Ground-state bootstrap of an anharmonic well in a magnetic field

A spinless particle of unit mass and charge moves in ℝ², with ħ = 1, in a uniform field B = 2 across the plane. H = ½(p − A)² + V, with A = ½B(−y, x) and
  V = 0.25(x² + y²) + (x² + y²)² − 2x²y².
Bound the ground energy E₀ on both sides.

Bounds, including those on V and trial energies, are rounded outwards (lower ones down, upper ones up). Widths and growth factors come from the printed numbers, and keep two significant digits.

Expanded,
  H = 0.5p_x² + 0.5p_y² − xp_y + yp_x + x⁴ + y⁴ + 0.75x² + 0.75y².
Means are averaged over the symmetries (x, y) → (−x, −y); y → −y with complex conjugation; (x, y) → (y, −x). The equations of motion are
  i[H, x] = p_x + y
  i[H, y] = p_y − x
  i[H, p_x] = p_y − 4x³ − 1.5x
  i[H, p_y] = −p_x − 4y³ − 1.5y
and stationarity gives
  O = xp_x: ⟨p_x²⟩ + ⟨xp_y⟩ + ⟨yp_x⟩ − 4⟨x⁴⟩ − 1.5⟨x²⟩ = 0
  O = yp_y: ⟨p_y²⟩ − ⟨xp_y⟩ − ⟨yp_x⟩ − 4⟨y⁴⟩ − 1.5⟨y²⟩ = 0
No operator lowers the ground energy, so ⟨O†[H, O]⟩ ≥ 0:
  O = x − iy: −⟨xp_y⟩ + ⟨yp_x⟩ + ⟨x²⟩ + ⟨y²⟩ + 1 ≥ 0
  O = p_x + ip_y: −⟨p_x²⟩ − ⟨p_y²⟩ + 4⟨x³p_y⟩ − 4⟨y³p_x⟩ + 1.5⟨xp_y⟩ − 1.5⟨yp_x⟩ + 6⟨x²⟩ + 6⟨y²⟩ + 1.5 ≥ 0
  O = p_x − ip_y: ⟨p_x²⟩ + ⟨p_y²⟩ − 4⟨x³p_y⟩ + 4⟨y³p_x⟩ − 1.5⟨xp_y⟩ + 1.5⟨yp_x⟩ + 6⟨x²⟩ + 6⟨y²⟩ + 1.5 ≥ 0
  O = p_x − ix: −⟨p_x²⟩ + ⟨xp_y⟩ − ⟨yp_x⟩ − 4⟨x⁴⟩ + 4.5⟨x²⟩ + 1.25 ≥ 0
  O = p_y − iy: −⟨p_y²⟩ + ⟨xp_y⟩ − ⟨yp_x⟩ − 4⟨y⁴⟩ + 4.5⟨y²⟩ + 1.25 ≥ 0

The lowest Landau level and V ≥ −0.001, which a sum of squares proves, give E₀ ≥ 0.999. With mixed moments, H equals 1.44 + Σ v†Gv, where the positive pivots of G's Gaussian elimination show that it is a sum of squares:
  v = (y², x², 1), G = [1, 0, −0.305; 0, 1, −0.305; −0.305, −0.305, 0.206], pivots ≈ 1.0, 1.0, 0.020
    v†Gv = x⁴ + y⁴ − 0.61x² − 0.61y² + 0.206
  v = (p_y, ip_x, iy, x), G = [0.5, −0.303, −0.823, −0.5; −0.303, 0.5, 0.5, 0.823; −0.823, 0.5, 1.36, 0.824; −0.5, 0.823, 0.824, 1.36], pivots ≈ 0.50, 0.32, 0.0053, 0.0051
    v†Gv = 0.5p_x² + 0.5p_y² − xp_y + yp_x + 1.36x² + 1.36y² − 1.646
So E₀ ≥ 1.44.

By themselves, squares O†O with O above weight 2 add nothing, since their leading terms can't cancel. They count in the rows that impose both ⟨O†O⟩ ≥ 0 and ⟨O†[H, O]⟩ ≥ 0. The weights are 1 for x and y and 2 for each momentum. The table has the least and greatest ⟨H⟩ that the constraints allow, for all O up to a weight, from exactly checked semidefinite duals. The width between them is relative to E₀ − min V ≈ 1.73.

constraints | free moments | lower | upper | width | seconds
squares only | 5 | 1.46 | none | — | 0.02
both, weight 2 | 5 | 1.46 | 2.24 | 0.45 | 0.03
both, weight 3 | 10 | 1.7300 | 1.759 | 0.017 | 0.06
both, weight 4 | 16 | 1.732210 | 1.73256 | 2.0×10⁻⁴ | 0.1
both, weight 5 | 25 | 1.73222292 | 1.73222359 | 3.9×10⁻⁷ | 0.4

A trial state with 46 oscillator states a mode gives E₀ ≤ 1.73222297. With constraints left out at weight 3, each bound's distance from the opposite end of the best interval, [1.73222292, 1.73222297], grows by the factor in brackets:

restriction | lower | upper
momenta appear in no product | 1.720 (×5.5) | 2.24 (×19)
no O above weight 2 mixes variables | 1.7283 (×1.8) | 1.761 (×1.1)
⟨O†[H, O]⟩ ≥ 0 only to weight 2, stationarity kept | 1.46 (×120) | 2.24 (×19)
⟨O†O⟩ only to weight 2 | 1.46 (×120) | 2.24 (×19)

With ⟨H⟩ at most the trial state's energy, the constraints bound other means, beside uncertified values.

mean of | certified at weight 3 | an optimum with squares only
L = xp_y − yp_x | [0.0010, 0.0059] | 0 within 10⁻⁴
x² + y² | [0.4890, 0.4942] | 0.61
(x² + y²)² | [0.4526, 0.4619] | 0.37

The trial states (x + iy)ᵐ exp(−(x² + y²)/4v) have energies
  m = 0: 0.25/v + 1.5v + 6v² ≤ 1.748 at v = 0.24
  m = 1: 0.5/v − 1 + 3v + 18v² ≤ 2.804 at v = 0.22
At B = 0, weight 3 and a trial state put the ground energy in [1.4726, 1.4756], so the diamagnetic shift is in [0.25662, 0.25963]. In other fields, at weight 3:

B | E₀ | ⟨xp_y − yp_x⟩
1 | [1.539, 1.575] | [−0.007, 0.020]
3 | [2.019, 2.042] | [−0.002, 0.031]
4 | [2.380, 2.397] | [−0.001, 0.036]